Ground-state conditions that use the Hamiltonian: 4 electrons in 5 orbitals of [HC≡C···H···SiH₃]⁺ with H1 1.45 Å from C2 and 1.58 Å from Si

The reacting complex [HC≡C···H···SiH₃]⁺, with H1 1.45 Å from C2 and 1.58 Å from Si, in a straight line. Its heavy atoms lie along y. Bond lengths in Å: C2–C3 1.19. We keep 4 electrons in 5 localized RHF/def2-SVP orbitals, and freeze the other 26. Filled in the mean field: 1 = σ(C2–H1–Si), 2 = πz(C2–C3). Empty: 3 = py(Si), 4 = πz*(C2–C3), 5 = σ*(H1–C2).

H = Σ h_pq E_pq + ½ Σ (pq|rs)(E_pq E_rs − δ_qr E_ps), where E_pq = a_p†a_q + b_p†b_q, and a and b annihilate up and down electrons. Our bounds are for this finite model, defined by these rounded integrals, with h_pq = h_qp, (pq|rs) = (qp|rs) = (rs|pq) and all others zero. All energies are in millihartree.
h11 = −2117, h22 = −1746, h33 = −980, h44 = −1370, h55 = −1686, h13 = −172, h15 = 105, h24 = −181, h35 = 221
(11|11) = 575, (11|22) = 310, (11|33) = 331, (11|44) = 311, (11|55) = 574, (22|22) = 493, (22|33) = 168, (22|44) = 490, (22|55) = 395, (33|33) = 380, (33|44) = 166, (33|55) = 295, (44|44) = 520, (44|55) = 397, (55|55) = 658
(12|12) = 12, (13|13) = 51, (14|14) = 16, (15|15) = 160, (23|23) = 1, (24|24) = 138, (25|25) = 19, (34|34) = 1, (35|35) = 21, (45|45) = 27
(11|13) = 82, (11|15) = 55, (11|24) = 90, (11|35) = 22, (22|13) = 46, (22|15) = −87, (22|24) = 14, (22|35) = −25, (33|13) = −18, (33|15) = 62, (33|24) = 33, (33|35) = 18, (44|13) = 48, (44|15) = −90, (44|24) = −15, (44|35) = −26, (55|13) = 100, (55|15) = −25, (55|24) = 123, (55|35) = 1
(12|14) = 13, (12|23) = 3, (12|25) = −14, (12|34) = 3, (12|45) = −16, (13|15) = −5, (13|24) = 20, (13|35) = 8, (14|23) = 3, (14|25) = −15, (14|34) = 4, (14|45) = −20, (15|24) = −37, (15|35) = 50, (23|25) = −3, (23|34) = 1, (23|45) = −3, (24|35) = −9, (25|34) = −4, (25|45) = 21, (34|45) = −5

We want to raise a lower bound on the energy E of the lowest singlet by using that it is an eigenstate, and not just any state. The variational 2-RDM (two-electron reduced density matrix) lower bound, or bootstrap, is a semidefinite program. Its unknowns are the one- and two-body moments (expectation values), and it minimizes ⟨H⟩ under conditions that the true state meets. The moments that it finds, the minimizer, need not be those of any state. They can be taken real, and averaged over spin rotations and the changes of orbitals' signs that leave H unchanged. They obey the sum rules ⟨N⟩ = 4, ⟨E_pq N⟩ = 4⟨E_pq⟩ and ⟨S²⟩ = 0, with ⟨b_p†a_q S₊⟩ = 0 since S₊ = Σ a_p†b_p annihilates a singlet. The usual conditions are ⟨O†O⟩ ≥ 0 for every O that removes two electrons (the P condition), adds two (Q) or moves one (G), and each splits into a singlet and a triplet block by the spin of O. We first tried the removal, attachment and spin-flip conditions below on top of P, Q and G, with thresholds just under the exact ones, but together they closed under 1% of the gap. So, to give them more to do, we start with P and Q alone. At each step we try further conditions, going on to larger ones, up to a limit, if none gains much. We shortlist them by their results, and from that list keep the cheapest that gains at least nine tenths as much as the best.

For orbital 1, say, α1 = a1†a1, β1 = b1†b1, α1′ = 1 − α1, n1 = E11, m1 = 2 − n1, S1 is its spin, and z1, s1 and d1 project on zero, single and double occupation. A configuration lists the number of electrons in each orbital. The upper bound comes from a trial state, here the lowest singlet eigenvector, at −5494.197. Its main configurations, with their weights rounded down, are 22000 94.5%, 20020 2.7%, 02002 1.6%, 11011 0.37%, 02101 0.15%, 02200 0.12%. Numbers are computed in floating point unless they are called proved. Proved bounds are rounded outwards. Unproved energies and gains can be off by 1 in their last digit, as we round them so that they add up. Working uses the printed numbers, an expectation value given without working uses the unrounded moments, and a 0 may be a small number rounded.

Erdahl's T1 condition is ⟨O†O + OO†⟩ ≥ 0 for any sum O of products of three annihilators. The three-body terms cancel.
If O takes the state into sectors whose energies are all at least E + Δ, then ⟨O†[H, O]⟩ ≥ Δ⟨O†O⟩. With O a combination of single annihilators (removal) or creators (attachment), this is a matrix condition on the two-body moments, as in the extended Koopmans theorem. For spin flips, O is a combination of the a_p†b_q, and we add the same inequality for O†, which cancels the three-body terms.

We need proved thresholds Δ. The trial state proves E ≤ −5494.197, and P, Q, G and all of T1 prove these bounds on the neighbouring sectors, all rounded outwards.
Removing an electron gives a doublet, at least −4857.210. So removal energies are at least −4857.210 − (−5494.197) ≥ 636.
Adding an electron gives a doublet, at least −5723.797. So attachment energies are at least −5723.797 − (−5494.197) ≥ −230.
Flipping a spin gives a triplet, at least −5356.522. So spin-flip energies are at least −5356.522 − (−5494.197) ≥ 137.

Step 1. P and Q give −5544.889, which leaves a gap of 50.692. We show a few of the moments, rounded, in units of 10⁻³. We mostly pick ones that differ a lot from the trial state's, or that a test below depends on.
moment | meaning | trial state | minimizer
m1 | holes in σ(C2–H1–Si) | 47 | 108
n4 | electrons in πz*(C2–C3) | 61 | 104
m1m2 | holes in σ(C2–H1–Si) times holes in πz(C2–C3) | 8 | 207
m1n4 | holes in σ(C2–H1–Si) times electrons in πz*(C2–C3) | 8 | 206
n4n5 | electrons in πz*(C2–C3) times electrons in σ*(H1–C2) | 6 | 155
E42² | a pair from πz(C2–C3) to πz*(C2–C3) | −329 | −454
E51E42 | electrons from σ(C2–H1–Si) to σ*(H1–C2) and from πz(C2–C3) to πz*(C2–C3) | 75 | 762
Against the trial state, the minimizer changes the terms of H that move no electrons by +59.91. Among the others, it saves most on moving two electrons from σ(C2–H1–Si) and πz(C2–C3) to πz*(C2–C3) and σ*(H1–C2) (−36.68), then a pair from σ(C2–H1–Si) to σ*(H1–C2) (−21.99), then a pair from πz(C2–C3) to πz*(C2–C3) (−17.25).
With K = n3 + n4 + n5 electrons excited, ⟨K(K − 1)⟩/⟨K⟩ would be 1 for double excitations alone. It is 1.04 in the trial state and 2.91 in the minimizer, whose excitations come in larger bunches.

The largest Δ at which each condition holds in the trial state is 658 for removal, −208 for attachment and 160 for spin flips, and in the minimizer 600, −254 and 148. That leaves out the eigenvectors of the right-hand side's matrix with eigenvalues under 0.0001.

At each step we search separately for broken removal, attachment and spin-flip inequalities, and reserve up to two numbered tests for them in this step, and up to one in each later step, even if other kinds of test promise more. To find the other numbered tests, we scan thousands of simple inequalities at the minimizer, and pick a few that it breaks, favouring short ones with a large estimated gain. For contrast, we sometimes add one that it meets.

(1) This tests the energy of adding an electron to σ(C2–H1–Si), py(Si) and σ*(H1–C2), with O = 2 a1† − a3† + a5†. We write out the commutator's largest terms, with the moments as plain numbers, and add the others last.
⟨O†[H, O]⟩ = ⟨−405 − 2590.5 m1 + 1162.75 m1n5 − 382.5 E51² − 2246 z1 − 483.5 m1m2 + 480 m1n4 + …⟩ = −405 − 2590.5(0.1078) + 1162.75(0.1715) − 382.5(−0.3982) − 2246(0.0546) − 483.5(0.2072) + 480(0.2062) + (−108.65) ≈ −565.02
⟨O†O⟩ = ⟨2 + 2 m1 − ½ n3 − ½ n5 + 2 E31 − 2 E51 + E53⟩ = 2.2656
With Δ = −230, ⟨O†[H, O]⟩ − Δ⟨O†O⟩ = −565.02 + 230(2.2656) ≈ −43.93, which is impossible. The trial state gives 80.14. Mixing in 43.93/124.07 ≈ 35% of the trial state would repair it, so alone it can close at most that much of the gap.

(2) This tests the energy of removing an electron from πz(C2–C3) and πz*(C2–C3), with O = −2 b2 + 3 b4.
⟨O†[H, O]⟩ = ⟨2580 + 2738 m2n4 − 900 E42² − 4770 d4 + 1113 m1n4 − 290.5 E51E42 − 2080 n4 + …⟩ = 2580 + 2738(0.2082) − 900(−0.4542) − 4770(0.0547) + 1113(0.2062) − 290.5(0.7618) − 2080(0.1044) + (−436.96) ≈ 2652
⟨O†O⟩ = ⟨4 − 2 m2 + (9/2) n4 − 6 E42⟩ = 4.399
With Δ = 636, ⟨O†[H, O]⟩ − Δ⟨O†O⟩ = 2652 − 636(4.399) ≈ −145.76, which is impossible. The trial state gives 135.14. So alone it can close at most 145.76/280.9 ≈ 52% of the gap.

T2 is like T1, but for products of a creator followed by two annihilators. T2′ extends T2 by letting each of its two squares add its own single annihilators, on any of the same orbitals, to O.
(3) This tests the amplitude for moving a pair from πz(C2–C3) to πz*(C2–C3) with the T2′ operators u = a4, v = b4†a2b2 and w = b5†b1a2, writing (u,v) for ⟨u†v + vu†⟩.
⟨u†u⟩ = ⟨α4⟩ = 52
(v,v) = ⟨α2β2β4′ + α2′β2′β4⟩ = ⟨1 − α2′ − β2′ − β4 + α2′β2′ + α2′β4 + β2′β4⟩ = 1000 − 55 − 55 − 52 + 55 + 52 + 52 = 997
(w,w) = ⟨β1α2β5′ + β1′α2′β5⟩ = ⟨1 − β1′ − α2′ − β5 + β1′α2′ + β1′β5 + α2′β5⟩ = 1000 − 54 − 55 − 44 + 51 + 44 + 42 = 984
⟨u†v⟩ = ⟨−a4†b4†b2a2⟩ = 227
⟨u†w⟩ = ⟨a4†b5†b1a2⟩ = 183
(v,w) = ⟨b2†b5†b4b1⟩ = 0
For O = 6u − v − w and R = −v − w, ⟨O†O + RR†⟩ = 36(52) + 997 + 984 − 12(227) − 12(183) + 2(0) = −1067, which is impossible. The trial state gives 705.

Three sets in braces give the orbitals for each of O's three factors.
A condition's cost is its number of Lagrange multipliers: one for an equation or inequality, and r(r + 1)/2 for each spin block with r rows, which makes 1000 for P, Q and G. Its least eigenvalue is that of its matrix at the current minimizer, in the moments' units, with a row for each distinct product of operators. Its gain is the rise in the bound when we add it and solve again.
To search for good orbitals for a type of condition, we estimate the gains of many choices, solve with up to three of the most promising, and list the best. Other candidates may just take the orbitals of a numbered test. In all we solve with 11 conditions, and list 9.
condition | cost | least eigenvalue | gain
(2) alone | 1 | – | 1.932
(1) alone | 1 | – | 0.857
(3) with any coefficients | 6 | −31 | 9.863
removal energies ≥ 636 | 15 | – | 1.955
attachment energies ≥ −230 | 15 | – | 1.264
T2 on {2,4}†{1}{1,5} | 24 | −72 | 14.003
singlet G | 325 | −296 | 43.661
spin-flip energies ≥ 137 | 325 | – | 0.000
triplet G | 325 | −13 | 3.274
We keep singlet G, and the gap falls to 7.031.

Step 2. The unit is now 10⁻⁴.
moment | meaning | trial state | minimizer
m1m2 | holes in σ(C2–H1–Si) times holes in πz(C2–C3) | 80 | 900
m1n4 | holes in σ(C2–H1–Si) times electrons in πz*(C2–C3) | 82 | 881
S1·S4 | spin correlation of σ(C2–H1–Si) and πz*(C2–C3) | 7 | 55
E51² | a pair from σ(C2–H1–Si) to σ*(H1–C2) | −2608 | −2965
E41E52 | electrons from σ(C2–H1–Si) to πz*(C2–C3) and from πz(C2–C3) to σ*(H1–C2) | 455 | 2372
⟨K(K − 1)⟩/⟨K⟩ is 2.42, against 1.04 in the trial state.

(4) This tests the energy of flipping a spin in σ(C2–H1–Si) and πz(C2–C3), with O = a1†b1 + a2†b2.
⟨[O†, [H, O]]⟩ = ⟨−(88/3) E41E52 + (296/3) E51E24 + (88/3) E51E42 − (68/3) E31E42 + (148/3) E21E54 + (68/3) E41E32 − (160/3) E42E13 + …⟩ = −(88/3)(0.2372) + (296/3)(−0.0225) + (88/3)(0.0677) − (68/3)(−0.0577) + (148/3)(0.0212) + (68/3)(−0.0449) − (160/3)(0.0144) + 0.76 ≈ −5.86
⟨O†O + OO†⟩ = ⟨m1 + m2 − 2 z1 − 2 z2 + (8/3) S1·S2⟩ = −0.0084
With Δ = 137, ⟨[O†, [H, O]]⟩ − Δ⟨O†O + OO†⟩ = −5.86 − 137(−0.0084) ≈ −4.71, which is impossible. The trial state gives 0.95. So alone it can close at most 4.71/5.66 ≈ 83% of the gap.

(5) The spin of σ(C2–H1–Si) can couple to πz*(C2–C3) only while that holds one electron, and S1·S4 is −¾ in a singlet and ¼ in a triplet. So S1·S4 ≤ ¼ s4.
⟨¼ s4 − S1·S4⟩ = ¼(17) − 55 ≈ −51, which is impossible. The trial state gives 6.1.

The stability condition is ⟨[O†, [H, O]]⟩ ≥ 0 for every combination O of the E_pq, which keeps N and S and so can't lower the energy.
condition | cost | least eigenvalue | gain
(5) alone | 1 | – | 0.658
(4) alone | 1 | – | 1.114
removal energies ≥ 636 | 15 | – | 0.000
attachment energies ≥ −230 | 15 | – | 0.000
(5) for every choice of orbitals | 20 | – | 0.658
T2 on {4}†{4}{1,3,5} | 27 | −66 | 0.712
triplet G | 325 | −346 | 4.386
spin-flip energies ≥ 137 | 325 | – | 1.398
stability condition | 325 | – | 0.000
The last addition has cut the gain of removal energies ≥ 636 from 1.955 to 0.000. We keep triplet G, and the gap falls to 2.645.

Step 3. The unit is now 10⁻⁵.
moment | meaning | trial state | minimizer
d4 | πz*(C2–C3) doubly occupied | 2809 | 3019
m1m2 | holes in σ(C2–H1–Si) times holes in πz(C2–C3) | 804 | 1951
m2n4 | holes in πz(C2–C3) times electrons in πz*(C2–C3) | 11746 | 12801
m2n5 | holes in πz(C2–C3) times electrons in σ*(H1–C2) | 769 | 1786
E51² | a pair from σ(C2–H1–Si) to σ*(H1–C2) | −26077 | −27274
⟨K(K − 1)⟩/⟨K⟩ is 1.21, against 1.04 in the trial state.

(6) X = m2 − n4, or 2 less the electrons in πz(C2–C3) and πz*(C2–C3), takes integer values, so X² ≥ X.
⟨X⟩ = ⟨m2 − n4⟩ = 7031 − 6504 = 527
⟨X²⟩ = ⟨m2 + n4 + 2 z2 + 2 d4 − 2 m2n4⟩ = 7031 + 6504 + 2(3072) + 2(3019) − 2(12801) = 115
⟨½X(X − 1)⟩ = ½(115) − ½(527) = −206, which is impossible. The trial state gives 49.

(7) The spin of σ(C2–H1–Si) can't pair fully with πz(C2–C3) and σ*(H1–C2) at once. They have spin j ≤ 1, and its product with a spin ½ is at least −(j + 1)/2. So S1·(S2 + S5) ≥ −s1.
⟨s1 + S1·S2 + S1·S5⟩ = 481 + (−383) + (−79) = 19, so it holds. The trial state gives 146.

Braces limit O to some orbitals. Doublet or quartet limits O to that spin. We can ask that a few orbitals have a positive reduced density matrix, with only the electron numbers and spins that the other orbitals can complete. Its higher moments are new unknowns, shared with any other condition on those orbitals. A density matrix has a row for each allowed state. Higher moments are chosen to make the least eigenvalue as large as possible, even where kept conditions share them.
We solve with 15 conditions, and list 10.
condition | cost | least eigenvalue | gain
T2 on {5}†{2}{2,4} | 7 | −25 | 0.005
density matrix of {2,4} | 15 | −26 | 0.148
removal energies ≥ 636 | 15 | – | 0.000
attachment energies ≥ −230 | 15 | – | 0.000
(7) for every choice of orbitals | 30 | – | 0.000
T1 on {1,3,5} | 37 | −110 | 0.245
T1 on {1,2}{1,2}{4,5} | 39 | −181 | 0.273
quartet T2 on {4,5}†{1,4,5}{2,4,5} | 78 | −240 | 0.527
T2 on {1,3,5}†{2,4}{2,4} | 84 | −277 | 0.648
spin-flip energies ≥ 137 | 325 | – | 0.000
We keep T2 on {1,3,5}†{2,4}{2,4}, and the gap falls to 1.997.

Step 4. The unit is now 10⁻⁴.
moment | meaning | trial state | minimizer
m1m2 | holes in σ(C2–H1–Si) times holes in πz(C2–C3) | 80 | 196
m1n5 | holes in σ(C2–H1–Si) times electrons in σ*(H1–C2) | 780 | 834
m2n5 | holes in πz(C2–C3) times electrons in σ*(H1–C2) | 77 | 203
E53 | an electron from py(Si) to σ*(H1–C2) | −123 | −147
E52² | a pair from πz(C2–C3) to σ*(H1–C2) | −311 | −684
Against the trial state, the minimizer changes the terms of H that move no electrons by +3.71. Among the others, it saves most on moving an electron from py(Si) to σ*(H1–C2) (−1.14), then a pair from σ(C2–H1–Si) to σ*(H1–C2) (−1.03), then two electrons from σ(C2–H1–Si) and πz(C2–C3) to py(Si) and πz*(C2–C3) (−0.75).
⟨K(K − 1)⟩/⟨K⟩ is 1.21, against 1.04 in the trial state.

(8) This tests the amplitude for moving a pair from py(Si) to σ*(H1–C2) with the T1 operators u = a1a5b5, v = a1a3b3, w = a2a3b4 and x = a1a2b2.
(u,u) = ⟨α1α5β5 + α1′α5′β5′⟩ = ⟨α1′ − α1′α5 − α1′β5 + α5β5⟩ = 22
(v,v) = ⟨α1α3β3 + α1′α3′β3′⟩ = ⟨α1′ − α1′α3 − α1′β3 + α3β3⟩ = 185
(w,w) = ⟨α2α3β4 + α2′α3′β4′⟩ = ⟨α2′ − α2′α3 − α2′β4 + α3β4⟩ = 35
(x,x) = ⟨α1α2β2 + α1′α2′β2′⟩ = ⟨1 − α1′ − α2′ − β2′ + α1′α2′ + α1′β2′ + α2′β2′⟩ = 9461
(u,v) = ⟨a5†b5†b3a3⟩ = 57
(u,w) = 0
(u,x) = ⟨a5†b5†b2a2⟩ = −342
(v,w) = ⟨a2†b4†b3a1⟩ = −10
(v,x) = ⟨a3†b3†b2a2⟩ = −15
(w,x) = ⟨−a3†b4†b2a1⟩ = 247
For O = 20u − 6v − 6w + x, (O,O) = 400(22) + 36(185) + 36(35) + 9461 − 240(57) − 240(0) + 40(−342) + 72(−10) − 12(−15) − 12(247) = −4683, which is impossible. The trial state gives 6671.

We solve with 24 conditions, and list 12.
condition | cost | least eigenvalue | gain
(8) with any coefficients | 10 | −11 | 0.115
removal energies ≥ 636 | 15 | – | 0.000
attachment energies ≥ −230 | 15 | – | 0.000
T2 on {1,2} | 39 | 1.5 | 0.000
T2 on {4,5}†{4}{1,2} | 46 | −5.1 | 0.039
T1 on {1,2}{4,5}{3,4,5} | 157 | −18 | 0.295
T1 on {1,3,4,5} | 220 | −13 | 0.347
T2′ on {1,2,4}†{1}{4,5} | 231 | −6.0 | 0.062
density matrices of {1,2,4}, {1,3,5} and {1,4,5} | 273 | −1.9 | 0.929
spin-flip energies ≥ 137 | 325 | – | 0.000
T2 on {3,4,5}†{1,2}{4,5} | 378 | −15 | 0.305
T2 on {1,3,5} | 423 | −4.7 | 0.051
We keep the density matrices of {1,2,4}, {1,3,5} and {1,4,5}, and the gap falls to 1.068.

Step 5.
moment | meaning | trial state | minimizer
m2 | holes in πz(C2–C3) | 621 | 675
m2n4 | holes in πz(C2–C3) times electrons in πz*(C2–C3) | 1175 | 1212
m2n5 | holes in πz(C2–C3) times electrons in σ*(H1–C2) | 77 | 146
S1·S2 | spin correlation of σ(C2–H1–Si) and πz(C2–C3) | −33 | −25
E53 | an electron from py(Si) to σ*(H1–C2) | −123 | −143

(9) This tests the amplitude for moving two electrons from σ(C2–H1–Si) and πz*(C2–C3) to πz(C2–C3) and σ*(H1–C2) with the T1 operators u = a1b2a4, v = b1a2a4, w = a2b2a5 and x = a2b2a3.
(u,u) = ⟨α1β2α4 + α1′β2′α4′⟩ = ⟨α4 + α1′β2′ − α1′α4 − β2′α4⟩ = 312 + 39 − 26 − 298 = 27
(v,v) = ⟨β1α2α4 + β1′α2′α4′⟩ = ⟨α4 + β1′α2′ − β1′α4 − α2′α4⟩ = 312 + 39 − 29 − 308 = 14
(w,w) = ⟨α2β2α5 + α2′β2′α5′⟩ = ⟨α5 + α2′β2′ − α2′α5 − β2′α5⟩ = 227 + 312 − 34 − 39 = 466
(x,x) = ⟨α2β2α3 + α2′β2′α3′⟩ = ⟨α3 + α2′β2′ − α2′α3 − β2′α3⟩ = 38 + 312 − 19 − 14 = 317
(u,v) = ⟨−a1†b2†b1a2⟩ = −17
(u,w) = ⟨a2†a5†a4a1⟩ = 107
(u,x) = ⟨a1†a4†a3a2⟩ = −54
(v,w) = ⟨−a5†b2†b1a4⟩ = −91
(v,x) = ⟨−a4†b1†b2a3⟩ = 27
(w,x) = ⟨a5†a3 − a5†a3α2′ − a5†a3β2′⟩ = −72 − (−15) − (−18) = −39
For O = 5u − 5v − 2w + x, (O,O) = 25(27) + 25(14) + 4(466) + 317 − 50(−17) − 20(107) + 10(−54) + 20(−91) − 10(27) − 4(−39) = −558, which is impossible. The trial state gives 187.

We solve with 16 conditions, and list 9.
condition | cost | least eigenvalue | gain
(9) with any coefficients | 10 | −11 | 0.134
removal energies ≥ 636 | 15 | – | 0.000
attachment energies ≥ −230 | 15 | – | 0.000
T2 on {2,4}†{1,5}{2,4} | 172 | −15 | 0.252
spin-flip energies ≥ 137 | 325 | – | 0.000
T2 on {3,4,5} | 423 | −4.2 | 0.026
T2′ on {3,4,5} | 606 | −6.9 | 0.032
all of T1 | 875 | −19 | 0.715
T2 on {1,3,4,5}†{2,4}{1,2,4,5} | 1386 | −25 | 0.536
We keep all of T1, and the gap falls to 0.353.

How much does the threshold matter? The least removal energy, from the sectors' lowest eigenvalues, is 637.4. We impose the removal condition with several thresholds, valid or not.
Δ | bound at the start | with our other additions
586 | −5544.889 | −5494.550
636 | −5542.934 | −5494.550
662 | −5537.882 | −5494.455
687 | −5528.255 | −5488.594
757 | over 100 above the trial state | over 100 above the trial state
From Δ = 687 on, a result lies above the trial state's −5494.197. So a threshold that is only guessed can give a false bound.

Our five additions cost 1882. Leaving out each addition in turn would lose 2.799, 0.169, 0.000, 0.272 and 0.715. So T2 on {1,3,5}†{2,4}{2,4} could now be dropped. For comparison, P, Q and G leave 2.645 alone, or 0.026 with all of T2′.

For the conditions that we kept, the Lagrange multipliers write H as a constant plus terms with nonnegative expectation values (a sum-of-squares certificate, too long to print). Rounding them and the trial state, checking in exact arithmetic and rounding the result outwards proves −5494.551 ≤ E ≤ −5494.197.
Evaluating the certificate in the trial state shows where the remaining gap is, rounded so as to add up: 0.038 in P, 0.089 in singlet G, 0.042 in triplet G, 0.033 in the density matrices of {1,2,4}, {1,3,5} and {1,4,5} and 0.151 in all of T1. The other conditions have under 0.001 each.